The monomer–dimer gas on a three-dimensional net with coordination 4 and 7

The infinite net has sites A, B, C and D in each cell (r₁,r₂,r₃). The bonds are A–C, A–C(0,1,−1), A–D, A–D(0,1,−1), B–B(0,1,0), B–B(0,0,1), B–C(1,0,0), B–D, B–D(0,1,−1), C–C(0,1,0), C–C(0,0,1) and their translates, where a bare letter means cell 0. Dimers cover bonds, no two sharing a site, with activity z = 1/4. Bound the pressure p = lim (ln Z)/N per site.

Bounds are rounded outwards (lower ones down, upper ones up). Gaps and percentages come from the printed numbers.

By Heilmann–Lieb the matching polynomial's roots are real, with squares x ≤ 4(7 − 1) = 24. So p is the mean of g(x) = ½ ln(1 + (1/4)x), whose derivatives alternate in sign. By Godsil, ⟨xᵏ⟩ counts closed walks of length 2k on the tree of self-avoiding paths.

From A or D, the paths of 1, 2, … steps number 4, 18, 96, 476, 2286, and the closed walks of 2, 4, … steps 4, 4² + 2×6 + 2×3 = 34, 4³ + 2×4×18 + 2×6² + 2×3² + 96 = 394, then 5406 and 81918.
From B or C, the paths of 1, 2, … steps number 7, 36, 174, 816, 3868, and the closed walks of 2, 4, … steps 7, 7² + 5×6 + 2×3 = 85, 7³ + 2×7×36 + 5×6² + 2×3² + 174 = 1219, then 19009 and 311903.
With ten rings of 4 bonds per cell, the mean first departs from that on the tree of all non-reversing paths at k = 4: 24455/2 − 8×10/4 = 24415/2.

For k = 0, 1, …, the moments mₖ = ⟨xᵏ⟩ begin 1, 11/2, 119/2, 1613/2, 24415/2, 393821/2, 6616463/2, 114331361/2. The means of (24 − x)xᵏ begin 37/2, 145/2, 1243/2, 14297/2, 192139/2, 2835241/2.

A Gauss, Radau or Lobatto rule replaces the spectrum by a few weighted nodes with the same moments up to order K, fixing none, one or both ends of x's range as nodes. The others are the roots of a polynomial that is orthogonal under the weight which vanishes at those ends. The rule integrates a Hermite interpolant of g, whose remainder has one sign, so rules with a node at 0 give lower bounds and the others upper bounds.
K = 1: Lobatto gives (37/48) g(0) + (11/48) g(24), so p ≥ 0.222.
   Gauss gives g(11/2), so p ≤ 0.433.
K = 2: Radau gives (117/238) g(0) + (121/238) g(119/11), so p ≥ 0.332.
   Radau gives 0.9213 g(145/37) + (117/1486) g(24) ≈ 0.315 + 0.077, so p ≤ 0.392.
K = 3: Lobatto gives 0.4184 g(0) + 0.5482 g(1243/145) + 0.03336 g(24) ≈ 0 + 0.314 + 0.032, so p ≥ 0.346.
   Gauss, from the roots of 13x² − 213x + 398, gives 0.7228 g(2.151) + 0.2772 g(14.23) ≈ 0.156 + 0.210, so p ≤ 0.366.
K = 4: Radau, from the roots of 1791x² − 38309x + 151808, gives 0.3140 g(0) + 0.51169 g(5.2526) + 0.17428 g(16.137) ≈ 0 + 0.21455 + 0.14084, so p ≥ 0.3553.
   Radau, from the roots of 12483x² − 174377x + 264008, gives 0.65751 g(1.7277) + 0.32791 g(12.241) + 0.01458 g(24) ≈ 0.11803 + 0.22974 + 0.01419, so p ≤ 0.3620.
K = 5: Lobatto, from the roots of 66002x² − 1261123x + 4303071, gives 0.2827 g(0) + 0.4970 g(4.447) + 0.21387 g(14.660) + 0.006432 g(24) ≈ 0 + 0.18576 + 0.16469 + 0.00626, so p ≥ 0.3567.
   Gauss, from the roots of 47673x³ − 1262817x² + 8024014x − 7442740, gives 0.5308 g(1.115) + 0.3488 g(8.111) + 0.1204 g(17.26) ≈ 0.0653 + 0.1932 + 0.1006, so p ≤ 0.3591.

Gaps are relative to the last row's midpoint, p ≈ 0.358, and K = 9 is skipped.
K | p ≥ | p ≤ | gap/p
6 | 0.35775 | 0.35861 | 0.24%
7 | 0.35791 | 0.35824 | 0.092%
8 | 0.35805 | 0.35818 | 0.036%
10 | 0.358101 | 0.358119 | 0.0050%
11 | 0.3581042 | 0.3581110 | 0.0019%
These rules and 11 exact moments took 3 s. The Mayer series begins 11/16 − 119/128 + 1613/768 − 24415/4096 ≈ −4.103, with growing terms. Over a range of z, K = 8 gives:
z | p ≥ | p ≤
1/16 | 0.133456 | 0.133457
1/8 | 0.225836 | 0.225843
1/4 | 0.35805 | 0.35818
1/2 | 0.5315 | 0.5328
1 | 0.7422 | 0.7482
5/2 | 1.063 | 1.091

The covered share of the sites is ρ = ⟨zx/(1 + zx)⟩. Its derivatives in x alternate too, and the rules without the top node are Padé approximants. These are the first few.
ρ ≤ 11z/(2 + 11z) ≤ 0.5790
ρ ≥ 121z/(22 + 238z) ≥ 0.3711
ρ ≤ (143z + 796z²)/(26 + 426z + 796z²) ≤ 0.4692
ρ ≥ (19701z + 208270z²)/(3582 + 76618z + 303616z²) ≥ 0.4301
ρ ≤ (524403z + 8217900z² + 14885480z³)/(95346 + 2525634z + 16048028z² + 14885480z³) ≤ 0.4471
K = 11 gives 0.442103 ≤ ρ ≤ 0.442171. The Bethe approximation, which ignores rings, gives p ≈ 0.35797, and that lies 0.037% of p below the lower bound.